Weighted clusters for the spin-1/2 XXZ model on the kagome lattice with bonds across the hexagons, J = (1, 1), Δ = 2

Spins 1/2 sit on the infinite kagome lattice with bonds across the hexagons. Its 2D cell has three sites (A1 to A3), and A2(0,1) is A2 shifted by (0,1) cells. Each cell's nine bonds form two symmetry classes:
class 1, J₁ = 1: A1–A2, A1–A2(0,1), A1–A3, A1–A3(−1,1), A2–A3, A2–A3(−1,0) (making a connected net)
class 2, J₂ = 1: A1–A1(1,0), A2–A2(1,−1), A3–A3(0,1) (diameters of the hexagons, making chains)
H = Σ J (SˣᵢSˣⱼ + SʸᵢSʸⱼ + Δ SᶻᵢSᶻⱼ) counts each bond once, with Δ = 2 and ħ = 1. Bound the ground-state energy per site, e.

Bounds are rounded outwards (lower ones down, upper ones up). Unless stated otherwise, gaps and percentages come from the printed numbers.

Let t₁, t₂ be the means of ⟨SˣSˣ + SʸSʸ⟩ over each class and z₁, z₂ those of ⟨SᶻSᶻ⟩ over each class. Then e = 2t₁ + t₂ + 4z₁ + 2z₂. One bond splits by its total Sᶻ, with levels −1, 0, 0.5. Term by term, e ≥ −3 × 1 = −3.0000.

Any state bounds e from above. These repeat a unit along the given cell vectors, perhaps with commuting or disjoint gates on top, so that interval arithmetic can evaluate them on the infinite lattice.
optimized unit | repeated by | e ≤
twelve unentangled spins | (2,−2) (1,1) | −0.8333
twelve spins with 36 commuting gates exp(−iθSᶻSᶻ), one a bond, in local axes | (2,−2) (1,1) | −0.9470
one 12-site cluster | (2,0) (0,2) | −0.9151
one 12-site cluster joined by three 4-site gates | (2,0) (0,2) | −0.9474

For Anderson's cluster bound, spread one cell's total couplings, 6 for t₁, 3 for t₂, 12 for z₁ and 6 for z₂, over the matching terms in a cluster, to make an operator W. Averaged over its symmetry copies, ⟨W⟩ = 3e in the ground state, so e ≥ λ/3 for its lowest eigenvalue λ. The weights can be tuned, and other terms added with weights that cancel over equivalent places, since neither changes that average. These are six of 48 clusters tried with tuned weights, each the best trade-off of bound and simplicity in its size range, except V, picked as a weaker contrast:
I, a class-1 bond with one of its nine neighbours and two further sites: A1, A2, A3, A3(0,1), A3(0,−1)
II, A1 with its six neighbours: A1, A1(1,0), A1(−1,0), A2, A3, A2(0,1), A3(−1,1)
III, A1 with its six neighbours and two further sites: A1, A1(1,0), A1(−1,0), A1(2,0), A1(−2,0), A2, A3, A2(0,1), A3(−1,1)
IV, A1 with its six neighbours and four further sites: A1, A1(1,0), A1(−1,0), A1(2,0), A1(−2,0), A1(3,0), A1(−3,0), A2, A3, A2(0,1), A3(−1,1)
V, a square with eight of its twelve neighbours: A1, A3, A3(0,1), A1(1,0), A2(1,0), A2(0,1), A2, A2(1,1), A1(0,1), A3(1,0), A1(1,−1), A3(−1,1)
VI, a class-2 bond with its ten neighbours and two further sites: A1, A1(1,0), A1(−1,0), A1(2,0), A1(−2,0), A1(3,0), A3, A2(1,0), A2(0,1), A3(0,1), A2, A3(1,0), A2(1,1), A3(−1,1)

The table has certified lower bounds on e, with the number of free weights in brackets. The gap is from a row's best bound to the best trial state's energy, relative to that energy's magnitude, 0.9474.
cluster | sites | bonds by class | equal weights | tuned weights | added pair terms | added four-site terms | gap | seconds
I | 5 | 3+2 | −1.3497 | −1.1611 (2) | none free | none free | 23% | 0.1
II | 7 | 6+2 | −1.3497 | −1.0892 (2) | −1.0878 (4) | none free | 15% | 0.4
III | 9 | 6+4 | −1.3273 | −1.0799 (4) | −1.0726 (8) | −1.0720 (10) | 13% | 0.9
IV | 11 | 6+6 | −1.3160 | −1.0779 (6) | −1.0589 (16) | not run | 12% | 2
V | 12 | 18+3 | −1.2794 | −1.2604 (2) | −1.2597 (4) | −1.2593 (15) | 33% | 3
VI | 14 | 14+7 | −1.2467 | −1.0653 (12) | −1.0486 (32) | not run | 11% | 27
On VI, tuned weights close 61% of the gap from −1.2467 and added pair terms 5.6%. The 11 sites of IV beat the 12 of V by 0.2004.

Number the sites of VI from 1 to 14. Each row's terms share its weight evenly.
for | terms | equal weight | mean in a ground state of that W | tuned weight
t₁ | 1–7, 1–9, 2–8, 2–10 | 12/7 | −0.006 | 2.67
t₁ | 1–11, 1–14, 2–12, 2–13 | 12/7 | −0.185 | 2.551
t₁ | 7–8, 9–10 | 6/7 | −0.218 | 0.005
t₁ | 7–11, 8–12, 9–14, 10–13 | 12/7 | −0.179 | 0.774
t₂ | 1–2 | 3/7 | −0.211 | 1.113
t₂ | 1–3, 2–4 | 6/7 | −0.124 | 1.689
t₂ | 3–5, 4–6 | 6/7 | −0.421 | 0.254
t₂ | 7–10, 8–9 | 6/7 | −0.218 | −0.056
z₁ | 1–7, 1–9, 2–8, 2–10 | 24/7 | 0.018 | 4.216
z₁ | 1–11, 1–14, 2–12, 2–13 | 24/7 | −0.127 | 4.341
z₁ | 7–8, 9–10 | 12/7 | −0.176 | −0.006
z₁ | 7–11, 8–12, 9–14, 10–13 | 24/7 | −0.129 | 3.449
z₂ | 1–2 | 6/7 | −0.158 | 3.098
z₂ | 1–3, 2–4 | 12/7 | −0.122 | 2.351
z₂ | 3–5, 4–6 | 12/7 | −0.238 | 0.413
z₂ | 7–10, 8–9 | 12/7 | −0.176 | 0.138
Equal weights let z₁ be −0.176 on 7–8 but 0.018 on the equivalent 1–7. Tuning gives these two terms the weights −0.0030 and 1.1, and both means become −0.076 in a mixture of the tuned W's lowest states. For total Sᶻ = 0, 1, 2, 3, 4, W's lowest levels are −3.1957, −3.1726, −3.1105, −3.0008, −2.5020, and no other sector goes below the least of them. With these rounded weights, interval Cholesky factorization proves W ≥ −3.1958, so e ≥ −1.0653.

That optimum still tells apart operators that the lattice makes equivalent. Added terms equalize the sets (a), (b) and (c) in turn, each the best of up to four tried, using four of the 20 further free weights.
set | added terms | mean just before its turn | weight
(a) | SˣSˣ + SʸSʸ on 1–6, 2–5 | −0.068 | 0.15
(a) | SˣSˣ + SʸSʸ on 3–4 | −0.135 | −0.15
(b) | Sᶻ₁Sᶻ₆, Sᶻ₂Sᶻ₅ | −0.119 | 0.62
(b) | Sᶻ₃Sᶻ₄ | −0.152 | −0.62
(c) | SˣSˣ + SʸSʸ on 1–12, 1–13, 2–11, 2–14 | 0.065 | 0.15
(c) | SˣSˣ + SʸSʸ on 3–7, 3–9, 4–8, 4–10 | 0.064 | 0.08
(c) | SˣSˣ + SʸSʸ on 7–13, 8–14, 9–12, 10–11 | 0.005 | −0.23
The 16 earlier weights are now 2.72, 2.65, 0, 0.63, 1.55, 1.35, 0.2, −0.1, 4.15, 4.32, 0, 3.53, 2.73, 3.37, −0.18, 0.08. With this rounding, W ≥ −3.1721, so e ≥ −1.0574, a gain of 0.0079. With unrounded weights, the three steps bring 33%, 43% and 24% of the gain. The table's −1.0486 comes from a separate certificate, with all 32 free weights tuned to seven decimals.

The best lower bound is the table's entry for VI with added pair terms, whose certificate isn't printed. So −1.0486 ≤ e ≤ −0.9474, which is 0.1141 to 0.2153 below the unentangled state's −0.8333. Diagonalizing 15 sites with periods (2,−3) (1,1) gives an uncertified −0.8623, which the upper bound rules out for the infinite lattice.
uncertified mean | optimum of cluster VI | best trial state | difference × coefficient in e
t₁ | −0.0962 | −0.0543 | 0.0838
t₂ | −0.2021 | −0.1051 | 0.0970
z₁ | −0.0767 | −0.0782 | −0.0060
z₂ | −0.1735 | −0.2106 | −0.0742
The last column adds up to 0.1006, which differs from cluster VI's gap of 0.1012 owing to rounding.

Retuning cluster IV, without added terms, at other values of Δ gives these bounds, beside its uncertified means:
Δ | e ≥ | t₁ | t₂ | z₁ | z₂
0.5 | −0.6624 | −0.14 | −0.29 | −0.05 | −0.09
1 | −0.7752 | −0.13 | −0.26 | −0.06 | −0.13
1.5 | −0.9172 | −0.12 | −0.22 | −0.07 | −0.16
2.5 | −1.2508 | −0.10 | −0.17 | −0.08 | −0.20
3 | −1.4320 | −0.09 | −0.14 | −0.08 | −0.21
4 | −1.8102 | −0.08 | −0.11 | −0.08 | −0.22
Used as a trial state at another Δ, the original ground state has energy e + (2z₁ + z₂)(Δ − 2), which can't be below that row's bound. Since e ≤ −0.9474, Δ = 4 gives 2z₁ + z₂ ≥ (−1.8102 + 0.9474)/2 ≥ −0.432 and Δ = 0.5 gives 2z₁ + z₂ ≤ (−0.6624 + 0.9474)/(−1.5) ≤ −0.190.